Two-electron density-matrix bounds for triplet LiN, (4e, 7o)

The bond length is set to 1.85 Å. H is the Coulomb Hamiltonian of 4 electrons in the 7 natural orbitals of a ³A₂ CASSCF/def2-SVP solution, with 3 inner orbitals (3 a₁) kept full. This finite model is defined by its integrals in double precision, and its lower bounds say nothing about the continuum.

Orbitals (C2v labels; main atomic weights; outer means beyond the valence shells):
1 (a₁): σ on N; N 2p 64%, N 2s 25%
2 (b₁), 3 (b₂): N 2pπ
4 (a₁): partly outer σ
5 (b₁), 6 (b₂): partly outer N pπ
7 (a₁): outer N dσ

The determinant Φ with occupations |2110000⟩ and unpaired spins up lies at −61.7516 hartree. E is H's lowest triplet eigenvalue, in millihartree (mEh) from there, and −E will be called the correlation energy. How closely does each positivity condition bound E, and what does it forbid?

Energy bounds are rounded outwards (lower ones down, upper ones up). The gaps and percentages that follow come from the printed numbers, and are rounded down where marked ≥.

⟨H⟩ is linear in the one- and two-electron density matrices (the moments), so its minimum under conditions that every state obeys is a lower bound, here certified in interval arithmetic. The minimizing moments are called the optimum. With annihilators a, occupations n = a†a and their total N, ⟨B†B⟩ ≥ 0 for any linear combination B of monomials aa (D), a†a† (Q) or a†a (G). For aaa (T1) or a†aa (T2), the three-electron terms cancel in ⟨B†B + BB†⟩ ≥ 0. With S_z = S = 1, the sum rules are ⟨X(N↑ − 3)⟩ = ⟨X(N↓ − 1)⟩ = ⟨XS₊⟩ = 0 for X = 1 or a†a. They fix 3 ↑↑, 3 ↑↓ and 0 ↓↓ electron pairs, and 6, 24 and 15 hole pairs. The 503 distinct moments fill blocks of these sizes.
operators | A₁ | A₂ | B₁ | B₂
D, Q, ΔS_z = 0 | 17 | 8 | 12 | 12
D, Q, ΔS_z = ±1 | 5 | 4 | 6 | 6
G, ΔS_z = 0 | 34 | 16 | 24 | 24
G, ΔS_z = ±1 | 17 | 8 | 12 | 12
T1, ΔS_z = ±1/2 | 39 | 36 | 36 | 36
T1, ΔS_z = ±3/2 | 7 | 12 | 8 | 8
T2, ΔS_z = ±1/2 | 138 | 108 | 122 | 122
T2, ΔS_z = ±3/2 | 39 | 36 | 36 | 36

H couples Φ by V = 152 mEh to a function with occupations |0112000⟩ that lies Δ = 1563 above it, so those two alone reach about Δ/2 − √(V² + Δ²/4) = −15. Full CI (56 ³A₂ functions) gives a state Ψ with the leading weights |2110000⟩ 0.976, |0112000⟩ 0.0071, |1011100⟩ 0.0049, |1101010⟩ 0.0049, |1111000⟩ 0.0028, |2000110⟩ 0.0019 and occupations 1.969, 0.993, 0.993, 0.027, 0.008, 0.008, 0.002. Ψ proves E ≤ −44.2650 and is numerically exact, so a lower bound's gap to that is its own slack. Among cheaper upper bounds, CISD (31 functions) gives −43.74 and CISDT (51 functions) gives −43.96, with excitations counted by orbital occupations.

In the ladder, Pauli caps each spin orbital at one electron. An eigenvalue is the least value of a condition's mean square over B with coefficients of norm 1, and the last column has those below −10⁻⁵ of the next two conditions, at each optimum.
conditions | E ≥ | gap | gap over −E | seconds | eigenvalues
D | −271 | 226.735 | 512% | 0.1 | Q −0.58, G −1.1
D+Pauli | −173.6 | 129.335 | 292% | 0.1 | Q −0.30, G −0.32
DQ | −128.2 | 83.935 | 190% | 0.2 | G −0.22, T1 −0.093
DG | −45.025 | 0.760 | 1.7% | 0.3 | Q −0.00047, T1 −0.0015
DQG | −44.999 | 0.734 | 1.7% | 0.3 | T1 −0.0014, T2 −0.0015
DQG+T1 | −44.706 | 0.441 | 1.0% | 0.6 | T2 −0.00027
DQG+T2 | −44.2684 | 0.0034 | 0.0077% | 3.1 | –
DQG+T1+T2 | −44.2684 | 0.0034 | 0.0077% | 2.8 | –

The D+Pauli optimum violates Q, for example on orbitals 1 [σ on N] and 2 [N 2pπ]. Take B₁ = a†₂↑a†₂↓ and B₂ = a†₁↑a†₁↓.
rounded mean of | Ψ | D+Pauli
B₁†B₁ = (1−n₂↑)(1−n₂↓) = 1 − n₂↑ − n₂↓ + n₂↑n₂↓ | 0.007 | 0.123
B₂†B₂ = (1−n₁↑)(1−n₁↓) = 1 − n₁↑ − n₁↓ + n₁↑n₁↓ | 0.009 | 0.111
B₁†B₂ = a₂↓a₂↑a†₁↑a†₁↓ = a†₁↑a†₁↓a₂↓a₂↑ | 0.000 | −0.323
In the last column the cross term's size exceeds the Cauchy–Schwarz limit √(0.123×0.111) = 0.117. For B = B₁ + B₂, ⟨B†B⟩ = 0.123 + 0.111 − 2×0.323 = −0.412, against 0.016 in Ψ. In all, Q closes 35% of the D+Pauli gap. Imposing this 2×2 block alone gives E ≥ −168.1, or 12% of the gain from Q. All of Q on these 2 orbitals gives E ≥ −167.8, or 13% of that gain.

The DQ optimum violates G, for example on orbitals 1 [σ on N], 2 [N 2pπ], 4 [partly outer σ] and 5 [partly outer N pπ]. Take B₁ = a†₅↑a₂↑, B₂ = a†₄↓a₁↓ and B₃ = a†₁↑a₄↑.
rounded mean of | Ψ | DQ
B₁†B₁ = n₂↑(1−n₅↑) = n₂↑ − n₂↑n₅↑ | 0.992 | 0.964
B₂†B₂ = n₁↓(1−n₄↓) = n₁↓ − n₁↓n₄↓ | 0.981 | 0.958
B₃†B₃ = (1−n₁↑)n₄↑ = n₄↑ − n₁↑n₄↑ | 0.011 | 0.035
B₁†B₂ = a†₂↑a₅↑a†₄↓a₁↓ = −a†₂↑a†₄↓a₅↑a₁↓ | 0.006 | 0.000
B₁†B₃ = a†₂↑a₅↑a†₁↑a₄↑ = a†₁↑a†₂↑a₅↑a₄↑ | −0.038 | −0.183
B₂†B₃ = a†₁↓a₄↓a†₁↑a₄↑ = a†₁↑a†₁↓a₄↓a₄↑ | −0.083 | −0.182
For B = B₁ + B₂ + 4B₃, the last column gives ⟨B†B⟩ = 0.964 + 0.958 + 16×0.035 + 2×0.000 − 8×0.183 − 8×0.182 = −0.438, against 1.193 in Ψ. In all, G closes 99.1% of the DQ gap. Imposing this 3×3 block alone gives E ≥ −116.0, or 15% of the gain from G. All of G on these 4 orbitals gives E ≥ −95.3, or 40% of that gain.

The DG optimum violates Q, for example on orbitals 2, 3 [N 2pπ] and 5, 6 [partly outer N pπ]. Take B₁ = a†₅↑a†₆↑ and B₂ = a†₂↑a†₃↑.
rounded mean of | Ψ | DG
B₁†B₁ = (1−n₅↑)(1−n₆↑) = 1 − n₅↑ − n₆↑ + n₅↑n₆↑ | 0.9877 | 0.9875
B₂†B₂ = (1−n₂↑)(1−n₃↑) = 1 − n₂↑ − n₃↑ + n₂↑n₃↑ | 0.0020 | 0.0021
B₁†B₂ = a₆↑a₅↑a†₂↑a†₃↑ = a†₂↑a†₃↑a₆↑a₅↑ | −0.0441 | −0.0500
In the last column the cross term's size exceeds the Cauchy–Schwarz limit √(0.9875×0.0021) = 0.0455. For B = B₁ + 16B₂, ⟨B†B⟩ = 0.9875 + 256×0.0021 − 32×0.0500 = −0.0749, against 0.0885 in Ψ. In all, Q closes 3.4% of the DG gap. Imposing this 2×2 block alone gives E ≥ −45.000, or 96% of the gain from Q. All of Q on these 4 orbitals gives E ≥ −44.999, or 100% of that gain.

The DQG optimum violates T1, for example on orbitals 1 [σ on N], 2 [N 2pπ] and 5 [partly outer N pπ]. Take B₁ = a₂↑a₁↓a₁↑, B₂ = a₅↓a₅↑a₂↑ and B₃ = a₅↑a₂↓a₂↑ (braces are anticommutators).
rounded mean of | Ψ | DQG
{B₁†, B₁} = n₁↑n₁↓n₂↑ + (1−n₁↑)(1−n₁↓)(1−n₂↑) = 1 − n₁↑ − n₁↓ − n₂↑ + n₁↑n₁↓ + n₁↑n₂↑ + n₁↓n₂↑ | 0.97587 | 0.97600
{B₂†, B₂} = n₂↑n₅↑n₅↓ + (1−n₂↑)(1−n₅↑)(1−n₅↓) | 0.00112 | 0.00078
{B₃†, B₃} = n₂↑n₂↓n₅↑ + (1−n₂↑)(1−n₂↓)(1−n₅↑) | 0.00069 | 0.00042
{B₁†, B₂} = [n₂↑ + (1−n₂↑)]a†₁↑a†₁↓a₅↓a₅↑ = a†₁↑a†₁↓a₅↓a₅↑ | −0.01338 | −0.01411
{B₁†, B₃} = [n₂↑ + (1−n₂↑)]a†₁↑a†₁↓a₅↑a₂↓ = a†₁↑a†₁↓a₅↑a₂↓ | −0.01765 | −0.01975
{B₂†, B₃} = −[n₂↑n₅↑ − (1−n₂↑)(1−n₅↑)]a†₅↓a₂↓ = (1 − n₂↑ − n₅↑)a†₅↓a₂↓ | −0.00031 | −0.00027
For B = B₁ + 15B₂ + 24B₃, the last column gives ⟨B†B + BB†⟩ = 0.97600 + 225×0.00078 + 576×0.00042 − 30×0.01411 − 48×0.01975 − 720×0.00027 = −0.17228, against 0.15351 in Ψ. In all, T1 closes 40% of the DQG gap. Imposing this 3×3 block alone gives E ≥ −44.991, or 2.7% of the gain from T1. All of T1 on these 3 orbitals gives E ≥ −44.991, or 2.7% of that gain.

The DQG optimum violates T2, for example on orbitals 1 [σ on N], 2 [N 2pπ] and 5 [partly outer N pπ]. Take B₁ = a†₂↓a₂↑a₁↑ and B₂ = a†₁↓a₅↑a₂↑.
rounded mean of | Ψ | DQG
{B₁†, B₁} = n₁↑n₂↑(1−n₂↓) + (1−n₁↑)(1−n₂↑)n₂↓ = n₂↓ + n₁↑n₂↑ − n₁↑n₂↓ − n₂↑n₂↓ | 0.98115 | 0.98134
{B₂†, B₂} = (1−n₁↓)n₂↑n₅↑ + n₁↓(1−n₂↑)(1−n₅↑) | 0.00050 | 0.00024
{B₁†, B₂} = −[n₂↑ + (1−n₂↑)]a†₁↑a†₁↓a₅↑a₂↓ = −a†₁↑a†₁↓a₅↑a₂↓ | 0.01765 | 0.01975
In the last column the cross term's size exceeds the Cauchy–Schwarz limit √(0.98134×0.00024) = 0.01535. For B = B₁ − 36B₂, ⟨B†B + BB†⟩ = 0.98134 + 1296×0.00024 − 72×0.01975 = −0.12962, against 0.35835 in Ψ. In all, T2 closes 99.5% of the DQG gap. Imposing this 2×2 block alone gains next to nothing. All of T2 on these 3 orbitals gives E ≥ −44.986, or 1.8% of the gain from T2.

The DQG+T1 optimum violates T2, for example on orbitals 1 [σ on N], 2 [N 2pπ] and 5 [partly outer N pπ]. Take B₁ = a†₅↓a₂↑a₁↑, B₂ = a†₂↓a₂↑a₁↑ and B₃ = a†₁↓a₅↑a₂↑.
rounded mean of | Ψ | DQG+T1
{B₁†, B₁} = n₁↑n₂↑(1−n₅↓) + (1−n₁↑)(1−n₂↑)n₅↓ = n₅↓ + n₁↑n₂↑ − n₁↑n₅↓ − n₂↑n₅↓ | 0.981147 | 0.980612
{B₂†, B₂} = n₁↑n₂↑(1−n₂↓) + (1−n₁↑)(1−n₂↑)n₂↓ | 0.981148 | 0.980589
{B₃†, B₃} = (1−n₁↓)n₂↑n₅↑ + n₁↓(1−n₂↑)(1−n₅↑) | 0.000504 | 0.000488
{B₁†, B₂} = −[n₁↑n₂↑ − (1−n₁↑)(1−n₂↑)]a†₂↓a₅↓ = (1 − n₁↑ − n₂↑)a†₂↓a₅↓ | 0.000000 | 0.000000
{B₁†, B₃} = [n₂↑ + (1−n₂↑)]a†₁↑a†₁↓a₅↓a₅↑ = a†₁↑a†₁↓a₅↓a₅↑ | −0.013379 | −0.013291
{B₂†, B₃} = −[n₂↑ + (1−n₂↑)]a†₁↑a†₁↓a₅↑a₂↓ = −a†₁↑a†₁↓a₅↑a₂↓ | 0.017648 | 0.017882
For B = 2B₁ − 3B₂ + 144B₃, the last column gives ⟨B†B + BB†⟩ = 4×0.980612 + 9×0.980589 + 20736×0.000488 − 12×0.000000 − 576×0.013291 − 864×0.017882 = −0.238747, against 0.251688 in Ψ. In all, T2 closes 99.2% of the DQG+T1 gap. Imposing this 3×3 block alone gains next to nothing. All of T2 on these 3 orbitals gains next to nothing.

The optima's moments, here and above, are uncertified. In this selection, n with no arrow counts both spins, and S is an orbital's spin.
rounded mean of | Ψ | DQG+T1+T2 | DQG+T1 | DQG | DQ
n₁ | 1.969 | 1.969 | 1.968 | 1.968 | 1.923
n₂, n₃ | 0.993 | 0.993 | 0.993 | 0.993 | 0.967
n₄ | 0.027 | 0.027 | 0.028 | 0.028 | 0.069
n₅, n₆ | 0.008 | 0.008 | 0.008 | 0.008 | 0.036
n₇ | 0.002 | 0.002 | 0.002 | 0.002 | 0.002
a†₄↑a†₄↓a₁↓a₁↑ | −0.083 | −0.083 | −0.085 | −0.086 | −0.182
a†₇↑a†₇↓a₁↓a₁↑ | −0.018 | −0.018 | −0.019 | −0.019 | −0.022
a†₅↑a†₅↓a₁↓a₁↑ | −0.013 | −0.013 | −0.013 | −0.014 | −0.017
S₂·S₃ | 0.247 | 0.247 | 0.247 | 0.247 | 0.237
S₁·S₄ | −0.006 | −0.006 | −0.006 | −0.006 | 0.000

So −44.2684 ≤ E ≤ −44.2650. CISD provably holds at least 43.74/44.999 ≥ 97.2% of the correlation energy by DQG, and 43.74/44.2684 ≥ 98.8% by DQG+T1+T2.